Weighted clusters for the spin-1/2 Heisenberg model on the stacked square-octagon lattice, J = (1, 1, 1)

Spins 1/2 sit on the infinite stacked square-octagon lattice (identical layers directly above each other). Its 3D cell has four sites (A1 to A4), and A4(0,−1,0) is A4 shifted by (0,−1,0) cells. Each cell's ten bonds form three symmetry classes:
class 1, J₁ = 1: A1–A2, A1–A3, A2–A4, A3–A4 (in a layer, making squares)
class 2, J₂ = 1: A1–A4(0,−1,0), A2–A3(1,0,0) (in a layer, making dimers)
class 3, J₃ = 1: A1–A1(0,0,1), A2–A2(0,0,1), A3–A3(0,0,1), A4–A4(0,0,1) (between layers, making chains)
H = Σ J Sᵢ·Sⱼ counts each bond once, with ħ = 1. Bound the ground-state energy per site, e.

Bounds are rounded outwards (lower ones down, upper ones up), and a tiny safety margin can shift even round values. Unless stated otherwise, gaps and percentages come from the printed numbers.

Let c₁, c₂, c₃ be the means of ⟨S·S⟩ over each class. Then e = c₁ + 0.5 c₂ + c₃. Adding angular momenta shows 2c₁ + c₂ + 2c₃ ≥ −7/4 on a five-arm star (A1, A2, A3, A1(0,0,1), A1(0,0,−1), A4(0,−1,0)). Multiplying by 0.5 gives e ≥ −0.8750.

Any state bounds e from above. These repeat a unit along the given cell vectors, perhaps with commuting or disjoint gates on top, so that interval arithmetic can evaluate them on the infinite lattice.
optimized unit | repeated by | e ≤
eight unentangled spins | (1,0,1) (0,1,1) (0,0,2) | −0.625 + 10⁻⁶
eight spins with 20 commuting gates exp(−iθSᶻSᶻ), one a bond, in local axes | (1,0,1) (0,1,1) (0,0,2) | −0.7617
one 16-site cluster | (1,0,1) (1,0,−3) (0,1,1) | −0.7354
one 16-site cluster joined by four 4-site gates | (1,0,1) (1,0,−3) (0,1,1) | −0.7705

For Anderson's cluster bound, spread one cell's total couplings, 4 for c₁, 2 for c₂ and 4 for c₃, over the matching terms in a cluster, to make an operator W. Averaged over its symmetry copies, ⟨W⟩ = 4e in the ground state, so e ≥ λ/4 for its lowest eigenvalue λ. The weights can be tuned, and other terms added with weights that cancel over equivalent places, since neither changes that average. These are six of 48 clusters tried with tuned weights, each the best trade-off of bound and simplicity in its size range, except IV, picked as a weaker contrast:
I, A1 with its five neighbours: A1, A4(0,−1,0), A2, A3, A1(0,0,1), A1(0,0,−1)
II, A1 with its five neighbours and two further sites: A1, A4(0,−1,0), A2, A3, A4, A1(0,1,0), A1(0,0,1), A1(0,0,−1)
III, A1 with its five neighbours and five further sites: A1, A4(0,−1,0), A2, A3, A4, A1(0,0,1), A1(0,0,−1), A4(0,−1,1), A4(0,−1,−1), A2(0,−1,0), A3(0,−1,0)
IV, a square with eight of its twelve neighbours: A1, A1(0,0,1), A4(0,−1,1), A4(0,−1,0), A2, A3, A2(0,−1,0), A2(0,0,1), A3(0,−1,0), A3(0,0,1), A2(0,−1,1), A3(0,−1,1)
V, A1 with its five neighbours and seven further sites: A1, A4(0,−1,0), A2, A3, A4, A1(0,0,1), A1(0,0,−1), A2(−1,0,0), A3(1,0,0), A2(0,0,1), A2(0,0,−1), A3(0,0,1), A3(0,0,−1)
VI, A1 with its five neighbours and ten further sites: A1, A4(0,−1,0), A2, A3, A4, A1(0,1,0), A1(0,0,1), A1(0,0,−1), A4(0,−1,1), A4(0,−1,−1), A2(0,0,1), A2(0,0,−1), A3(0,0,1), A3(0,0,−1), A2(−1,0,0), A3(1,0,0)

The table has certified lower bounds on e, with the number of free weights in brackets. The gap is from a row's best bound to the best trial state's energy, relative to that energy's magnitude, 0.7705.
cluster | sites | bonds by class | equal weights | tuned weights | added pair terms | added four-site terms | gap | seconds
I | 6 | 2+1+2 | −0.8751 | none free | none free | none free | 14% | <0.1
II | 8 | 4+2+2 | −0.9402 | −0.8747 (2) | −0.8645 (5) | −0.8645 (15) | 12% | 0.2
III | 11 | 6+3+4 | −0.9593 | −0.8700 (4) | −0.8646 (11) | −0.8646 (97) | 12% | 0.5
IV | 12 | 8+2+6 | −1.0372 | −0.9489 (1) | none free | none free | 23% | 0.4
V | 13 | 8+3+6 | −0.8984 | −0.8548 (4) | −0.8433 (15) | not run | 9.4% | 0.7
VI | 16 | 8+6+8 | −0.8931 | −0.8448 (7) | −0.8257 (29) | not run | 7.2% | 24
On VI, tuned weights close 39% of the gap from −0.8931 and added pair terms 16%. The 8 sites of II beat the 12 of IV by 0.0844.

Number the sites of VI from 1 to 16. Each row's terms share its weight evenly.
for | terms | equal weight | mean in a ground state of that W | tuned weight
c₁ | 1–3, 1–4 | 1 | −0.311 | 2.6
c₁ | 3–5, 4–5 | 1 | −0.290 | 0.9
c₁ | 7–11, 7–13, 8–12, 8–14 | 2 | −0.402 | 0.5
c₂ | 1–2 | 1/3 | −0.232 | 0.8
c₂ | 3–16, 4–15 | 2/3 | −0.303 | 0.9
c₂ | 5–6 | 1/3 | −0.540 | 0
c₂ | 7–9, 8–10 | 2/3 | −0.277 | 0.3
c₃ | 1–7, 1–8 | 1 | −0.324 | 1.9
c₃ | 2–9, 2–10 | 1 | −0.468 | 0.2
c₃ | 3–11, 3–12, 4–13, 4–14 | 2 | −0.366 | 1.9
Equal weights let c₂ be −0.540 on 5–6 but −0.232 on the equivalent 1–2. Tuning gives these two terms the weights 0 and 0.80, and both means become −0.328 in a mixture of the tuned W's lowest states. For total Sᶻ = 1, 2, 3, 4, 5, W's lowest levels are −3.3803, −3.3803, −3.3803, −3.1013, −2.6938, and no other sector goes below the least of them. With these rounded weights, interval Cholesky factorization proves W ≥ −3.3803, so e ≥ −0.8451. The table's −0.8448 comes from a separate certificate, with the weights tuned to seven decimals.

That optimum still tells apart operators that the lattice makes equivalent. Added terms equalize the sets (a), (b) and (c) in turn, each the best of up to four tried, using nine of the 22 further free weights.
set | added terms | mean just before its turn | weight
(a) | S·S on 2–11, 2–12, 2–13, 2–14 | −0.261 | −0.23
(a) | S·S on 3–9, 3–10, 4–9, 4–10 | −0.197 | 0.75
(a) | S·S on 6–11, 6–12, 6–13, 6–14 | −0.288 | −0.25
(a) | S·S on 7–15, 7–16, 8–15, 8–16 | −0.240 | −0.27
(b) | S·S on 1–15, 1–16 | 0.201 | −0.25
(b) | S·S on 2–3, 2–4 | 0.215 | −0.4
(b) | S·S on 3–6, 4–6 | 0.192 | −0.55
(b) | S·S on 5–15, 5–16 | 0.236 | 0.61
(b) | S·S on 9–11, 9–13, 10–12, 10–14 | 0.235 | 0.59
(c) | S·S on 1–5 | 0.221 | 0.62
(c) | S·S on 3–4 | 0.201 | −0.99
(c) | S·S on 11–13, 12–14 | 0.232 | 0.37
The ten earlier weights are now 2.14, 1.62, 0.24, 0.28, 1.62, 0, 0.1, 0.66, 0.04, 3.3. With this rounding, W ≥ −3.3097, so e ≥ −0.8275, a gain of 0.0176. With unrounded weights, the three steps bring 30%, 47% and 23% of the gain. The table's −0.8257 comes from a separate certificate, with all 29 free weights tuned to seven decimals.

The best lower bound is the table's entry for VI with added pair terms, whose certificate isn't printed. So −0.8257 ≤ e ≤ −0.7705, which is 0.1455 to 0.2007 below the unentangled state's −0.625. Quantum Monte Carlo on 768 sites at temperature 1/40 gives an uncertified −0.7830 ± 0.0002, 77% of the way from the lower bound to the upper.
uncertified mean | optimum of cluster VI | best trial state | difference × coefficient in e
c₁ | −0.3244 | −0.3182 | 0.0062
c₂ | −0.3313 | −0.3050 | 0.0132
c₃ | −0.3356 | −0.2999 | 0.0357
The last column adds up to 0.0551, which differs from cluster VI's gap of 0.0552 owing to rounding.

Retuning cluster V, without added terms, at other values of J₂ gives these bounds, beside its uncertified means:
J₂ | e ≥ | c₁ | c₂ | c₃
0.25 | −0.7483 | −0.35 | −0.20 | −0.38
0.5 | −0.7774 | −0.34 | −0.26 | −0.37
0.75 | −0.8132 | −0.34 | −0.31 | −0.36
1.25 | −0.9015 | −0.32 | −0.39 | −0.34
1.5 | −0.9530 | −0.31 | −0.43 | −0.33
2 | −1.0680 | −0.28 | −0.49 | −0.30
Used as a trial state at another J₂, the original ground state has energy e + (0.5 c₂)(J₂ − 1), which can't be below that row's bound. Since e ≤ −0.7705, J₂ = 2 gives c₂ ≥ (−1.0680 + 0.7705)/0.5 ≥ −0.595 and J₂ = 0.25 gives c₂ ≤ (−0.7483 + 0.7705)/(−0.375) ≤ −0.059.